Cutting an open sawtooth chain of 7 triangles into fragments: lower bounds in the Hubbard model

The 15 sites have one orbital each, and the 21 bonds are 1–2–…–8, 1–9, 2–9, 2–10, 3–10, 3–11, 4–11, 4–12, 5–12, 5–13, 6–13, 6–14, 7–14, 7–15 and 8–15. The Hamiltonian is H = −t Σ hᵢⱼ + U Σ nᵢ↑nᵢ↓, where hᵢⱼ = Σσ (c†ᵢσ cⱼσ + h.c.) hops along a bond. Here t = 1 and U = 12, so energies are in units of t.

We bound E₀, the lowest energy of this finite lattice model with 14 electrons, using interacting pieces of at most five sites.

Bounds are rounded outwards (lower ones down, upper ones up). Gaps and percentages come from the printed numbers.

From above, the best determinant found, which breaks spin symmetry with |n↑ − n↓| up to 0.99, gives −4.426 and a matrix-product state of bond dimension 200 gives E₀ ≤ −6.808, with a hopping energy of −10.3. For a lower bound, put xᵢ = nᵢ − 1 and qᵢ = xᵢ²/2. Since Σxᵢ = −1, the on-site terms equal 12Σqᵢ − 6, and any multiple μ(Σxᵢ + 1) can be subtracted. If H is cut into pieces, E₀ is at least the sum of their lowest eigenvalues, each taken over all electron numbers N and spins S (Anderson's bound).

Start with the triangles. Each term is shared equally among those of the seven pieces that contain it. Here μ = −3, which leaves a constant of −3. Like pieces share a row.

piece | how many | N, S | energy ≥
−(h₁₂ + h₁₉ + h₂₉) + 12(q₁ + q₉) + 6q₂ + 3(x₁ + x₉) + (3/2)x₂ | 2 | 3, 1/2 | −0.635
−(h₂₃ + h₂,₁₀ + h₃,₁₀) + 6(q₂ + q₃) + 12q₁₀ + (3/2)(x₂ + x₃) + 3x₁₀ | 5 | 2, 0 | −0.854

So E₀ ≥ −3 − 2×0.635 − 5×0.854 = −8.540. The pieces' ground states disagree: ⟨q₂⟩ is 0.032 in {1, 2, 9} but 0.220 in {2, 3, 10} (the symmetry-averaged trial state has 0.055). Moving a little of a term to the piece where it contributes the higher energy raises the sum.

The next table tunes the shares, then adds a free-electron piece that spans the whole graph (its minimum is −Σ|one-electron levels|), and then lets overlapping pieces trade terms Sᵢ·Sⱼ, xᵢxⱼ and longer hops that cancel in the sum. Each entry has its own tuned μ. A piece that lies inside a larger one is dropped.

pieces | how many | sites in each | equal | tuned | free piece | trades | gap/hopping energy | seconds
bonds | 21 | 2 | −18.239 | −18.092 | −15.669 | −15.669 | 86% | 0.6
stars (a site and its neighbours) | 6 | 5 | −7.699 | −7.134 | −7.134 | −7.115 | 3.0% | 1.2
connected triples | 31 | 3 | −13.188 | −8.178 | −8.178 | −8.172 | 13% | 2.6
triangles | 7 | 3 | −8.374 | −8.245 | −8.245 | −8.245 | 14% | 0.4
connected sets of four | 44 | 4 | −11.840 | −7.691 | −7.691 | −7.624 | 7.9% | 11

For the stars, the three steps remove 63%, 0% and 2% of the equal shares' gap.

Here is a whole certificate on the stars, with the shares from the column “tuned” rounded. Here μ = −2.89, which leaves a constant of −3.11. Copies are images under the symmetries of H. A piece's slack is its mean in the symmetry-averaged trial state less its bound.

piece | copies | N, S | energy ≥ | slack
−(h₁₂ + h₁₉ + h₂₉) − 0.53h₂₃ − 0.67h₂,₁₀ − 0.5h₃,₁₀ + 12(q₁ + q₉) + 9.4q₂ + 2.73q₃ + 7.42q₁₀ + 2.89(x₁ + x₉) + 2.37x₂ + 0.72x₃ + 1.93x₁₀ | 2 | 4, 0 | −0.853 | 0.049
−0.47h₂₃ − 0.33(h₂,₁₀ + h₄,₁₁) − 0.41h₃₄ − 0.5h₃,₁₀ − 0.58h₃,₁₁ + 2.6q₂ + 6.35q₃ + 2q₄ + 4.58q₁₀ + 5.73q₁₁ + 0.52x₂ + 1.59x₃ + 0.47x₄ + 0.96x₁₀ + 1.49x₁₁ | 2 | 4, 0 | −0.522 | 0.056
−0.59h₃₄ − 0.42h₃,₁₁ − 0.5h₄₅ − 0.67h₄,₁₁ − 0.65h₄,₁₂ − 0.35h₅,₁₂ + 2.92q₃ + 7.65q₄ + 2.35q₅ + 6.27q₁₁ + 6q₁₂ + 0.58x₃ + 1.93x₄ + 0.49x₅ + 1.4x₁₁ + 1.445x₁₂ | 2 | 5, 1/2 | −0.642 | 0.063

So E₀ ≥ −3.11 − 2×0.853 − 2×0.522 − 2×0.642 = −7.144. The slacks of all copies add up to 0.336, which is this certificate's gap, and 38% of that lies in the piece on {3, 4, 5, 11, 12} and its image. The best entry in the table of all the cuts gives −7.115 ≤ E₀ ≤ −6.808.